Ground-state bootstrap of a circuit of four Josephson junctions on three islands

Superconducting islands 1, 2 and 3 and the ground, 0, are joined by the junctions 1–0, 1–3, 2–3 and 3–0 (area 0.5). A junction of the default area, 1, has capacitance C and Josephson energy 0.5, in units of e²/2C. A further capacitance 0.5C joins each of 1–2 and 2–3. H = 4nᵀc⁻¹n + V, where c is the capacitance matrix in units of C, nⱼ = −i ∂/∂φⱼ counts Cooper pairs, with no cut-off, and
  V = −0.5 cos φ₁ − 0.25 cos φ₃ − 0.5 cos(φ₁ − φ₃) − 0.5 cos(φ₂ − φ₃).
Bound the ground energy E₀ on both sides.

Bounds, including derived ones, are rounded outwards (lower ones down, upper ones up). Gaps and growth factors come from the printed numbers, and keep two significant digits.

Here c = [2.5, −0.5, −1; −0.5, 2, −1.5; −1, −1.5, 3], so the charging energy is (120n₁² + 192n₁n₂ + 176n₁n₃ + 208n₂² + 272n₂n₃ + 152n₃²)/41. The ground state is invariant under (φ₁, φ₂, φ₃) → (−φ₁, −φ₂, −φ₃). For an angle θ, write i[H, θ] = 2κm with [θ, m] = i, and V′ = i[m, V]. The stationarity of m sin tθ is the recursion 2κt⟨m cos tθ m⟩ = ⟨V′ sin tθ⟩ − ½κt³⟨cos tθ⟩. For instance, at t = 1:
  θ = φ₁: κ = 120/41, m = (15n₁ + 12n₂ + 11n₃)/15, V′ = (30 sin φ₁ + 11 sin φ₃ + 8 sin(φ₁ − φ₃) + 2 sin(φ₂ − φ₃))/60
    ⟨m cos θ m⟩ = (1230 − 7200⟨cos φ₁⟩ + 328⟨cos φ₃⟩ − 1230⟨cos 2φ₁⟩ − 451⟨cos(φ₁ + φ₃)⟩ + 451⟨cos(φ₁ − φ₃)⟩ − 328⟨cos(2φ₁ − φ₃)⟩ − 82⟨cos(φ₁ + φ₂ − φ₃)⟩ + 82⟨cos(φ₁ − φ₂ + φ₃)⟩)/28800
  θ = φ₁ − φ₃: κ = 96/41, m = (4n₁ − 5n₂ − 8n₃)/12, V′ = (4 sin φ₁ − 4 sin φ₃ + 12 sin(φ₁ − φ₃) + 3 sin(φ₂ − φ₃))/24
    ⟨m cos θ m⟩ = (492 + 164⟨cos φ₁⟩ + 164⟨cos φ₃⟩ − 2304⟨cos(φ₁ − φ₃)⟩ + 123⟨cos(φ₁ − φ₂)⟩ − 164⟨cos(2φ₁ − φ₃)⟩ − 164⟨cos(φ₁ − 2φ₃)⟩ − 492⟨cos(2φ₁ − 2φ₃)⟩ − 123⟨cos(φ₁ + φ₂ − 2φ₃)⟩)/9216

For a real periodic F, H is the local energy ε = (H exp F)/exp F plus a positive form in the operators ∂ⱼ − ∂ⱼF. Take
  F = 0.16 cos φ₁ + 0.07 cos φ₃ + 0.19 cos(φ₁ − φ₃) + 0.19 cos(φ₂ − φ₃)
  ∂₁F = −0.16 sin φ₁ − 0.19 sin(φ₁ − φ₃)
  ∂₂F = −0.19 sin(φ₂ − φ₃)
  ∂₃F = −0.07 sin φ₃ + 0.19 sin(φ₁ − φ₃) + 0.19 sin(φ₂ − φ₃)
  ε = (−13074 − 5378 cos φ₁ − 532 cos φ₂ − 1457 cos φ₃ + 3840 cos 2φ₁ + 2464 cos(φ₁ + φ₃) − 8114 cos(φ₁ − φ₃) − 2166 cos(φ₁ − φ₂) − 9450 cos(φ₂ − φ₃) + 931 cos 2φ₃ + 2432 cos(2φ₁ − φ₃) + 608 cos(φ₁ + φ₂ − φ₃) + 2128 cos(φ₁ − 2φ₃) − 608 cos(φ₁ − φ₂ + φ₃) + 532 cos(φ₂ − 2φ₃) + 4332 cos(2φ₁ − 2φ₃) + 2166 cos(φ₁ + φ₂ − 2φ₃) + 3971 cos(2φ₂ − 2φ₃))/102500
A sum of squares proves ε ≥ −0.36, so E₀ ≥ −0.36.

At level L, an operator O combines products of up to L of V's exponentials, and of up to L − 1 with one nⱼ. Every state has ⟨O†O⟩ ≥ 0, and the ground state is stationary and has ⟨O†[H, O]⟩ ≥ 0 too. The least and greatest ⟨H⟩ that they allow bound E₀, by exactly checked semidefinite duals. The gap is from the lower bound to the best trial energy, relative to the energy gained from V, −E₀ ≈ 0.171.

L | operators | lower, from ⟨O†O⟩ alone | lower | upper | gap | seconds
1 | 12 | −0.319 | −0.190 | none | 0.11 | 0.1
2 | 62 | −0.1727 | −0.170765 | 1.262 | 1.7×10⁻⁴ | 6

Trial states give E₀ ≤ −0.057 (a product state) and E₀ ≤ −0.170736 (all |nⱼ| ≤ 9). The bootstrap's upper bound can't pass about 0.76, the ground energy with n shifted by (0, 0.5, 0), whose commutators are the same. With constraints left out at level 2:

restriction | lower | distance from the best trial energy grows by
no exponential multiplies an nⱼ | −0.1728 | ×71
no new operator uses φ₁ | −0.1747 | ×140
no new operator uses φ₁ − φ₃ | −0.1761 | ×180
no new operator uses φ₂ − φ₃ | −0.1755 | ×160
no new operator uses φ₃ | −0.1721 | ×47

The constraints bound other means too. The last two columns are uncertified.

mean of | certified at level 2, with ⟨H⟩ ≤ the trial energy | an optimum of ⟨O†O⟩ ≥ 0 at level 1 | product state
cos φ₁ | [0.1864, 0.1881] | 0.33 | 0.18
cos(φ₁ − φ₃) | [0.2251, 0.2275] | 0.37 | 0.017
cos(φ₂ − φ₃) | [0.2226, 0.2248] | 0.36 | 0.00084
cos φ₃ | [0.1089, 0.1105] | 0.23 | 0.092
n₁² | [0.04076, 0.04139] | 0.064 | 0.017
n₁n₂ | [−0.00054, −0.00040] | −0.0055 | 0 within 10⁻⁴
n₃² | [0.05330, 0.05398] | 0.073 | 0.0043

O = 0.2 sin(φ₁ − φ₃) − sin(φ₂ − φ₃) has zero mean, ⟨O[H, O]⟩ ≤ 1.13 and ⟨O²⟩ ≥ 0.506, so E₁ − E₀ ≤ 2.234 (diagonalization gives 2.167). With a flux phase of π on junction 1–3 instead, level 2 and a trial state put E₀ in [−0.15007, −0.15004], higher by at least 0.0206. Second-order perturbation theory gives −0.16276, which is provably too high.